Relaxation rate of a birth–death process with saturable gain

A count n = 0, 1, 2, … rises by one at rate b(n) = n + 6(n + 1)/(n + 5) (division + saturable gain) and falls by one at rate d(n) = 6 min(n, 5) + 3 max(n − 5, 0) (service + impatience). Bound the generator's gap Δ, with no cut-off on n.

Bounds are rounded outwards (lower ones down, upper ones up), and the constant B in Hardy's inequality is rounded up. Percentages come from the printed bounds.

For any observable f, the differences f(n+1) − f(n) decay under a tridiagonal matrix whose row n is −d(n), a(n) = b(n) + d(n+1), −b(n+1). Constants drop out, so its lowest level is Δ. A positive trial vector with successive ratios v(n) gives Chen's Barta-type bound Δ ≥ inf κ(n), κ = a(n) − d(n)/v(n−1) − b(n+1)v(n).
With v = 1, κ = (2n² + 22n + 36)/[(n + 5)(n + 6)] for n ≥ 5, and runs 4.2, 31/7, 32/7, 14/3, 71/15, 98/55, 20/11, 24/13, …. Its least value is at n = 5, so Δ ≥ 98/55.
With v = 9/8, κ = (5n³ + 122n² + 959n + 1794)/[24(n + 5)(n + 6)] for n ≥ 5, and runs 3.825, 95/21, 433/84, 5.75, 6.325, 3.89, …. Its least value is at n = 0, so Δ ≥ 153/40.

From π(n+1)/π(n) = b(n)/d(n+1), the equilibrium π runs 0.789, 0.158, 0.039, 0.010, 0.0025, …, with median 0. Hardy's inequality gives Δ ≥ 1/(4B), where B is the largest product of a tail's probability and the resistance Σ1/(πb) between it and the median. From the unrounded π, the largest is 0.2107 × 1.056 for n ≥ 1. So Δ ≥ 1/(4 × 0.223) ≥ 1.12.

To force κ ≥ x, take p(n) = b(n+1)v(n) from the pivots p(n) = a(n) − x − b(n)d(n)/p(n−1):
n | b | d | a | p at x = 4.2, rounded down | at 4.4, up
0 | 1.2 | 0 | 7.2 | 3 | 2.8
1 | 3 | 6 | 15 | 4.8 | 4.18
2 | 32/7 | 12 | 158/7 | 6.94 | 5.05
3 | 6 | 18 | 30 | 10.2 | 4.22
4 | 22/3 | 24 | 112/3 | 15.8 | −8.77
5 | 8.6 | 30 | 41.6 | – | –
As p(4) ≥ (3/2)b(5), continue with v = 3/2. Then κ(5 + j) − 4.2 ≥ (5j³ + 123j² + 1048j + 2940)/[10(j + 10)(j + 11)] ≥ 0, so Δ ≥ 4.2. The pivot −8.77 shows that a finite block has a level at or below 4.4, so Δ ≤ 4.4.

The same two tests, with x optimized:
pivots kept | tail v | Δ ≥ | Δ ≤ | width over the best upper bound | seconds
2 | 8/7 | 4.05 | 5.34 | 30% | 0.1
4 | 7/6 | 4.275 | 4.47 | 4.5% | 0.1
6 | 8/7 | 4.30926 | 4.336 | 0.62% | 0.1
8 | 9/8 | 4.30968 | 4.3144 | 0.11% | 0.1
10 | 11/10 | 4.30980 | 4.31059 | 0.018% | 0.1
12 | 11/10 | 4.30981 | 4.30995 | 0.0032% | 0.1
14 | 11/10 | 4.30981 | 4.30984 | <0.001% | 0.1

So 4.30981 ≤ Δ ≤ 4.30984, a width of under 0.001% of the upper bound. Hardy reaches 26% of that bound, and v = 9/8 reaches 89%. The test function n has ⟨b⟩/Var n ≈ 1.69/0.391, about 1.00 times that bound (uncertified).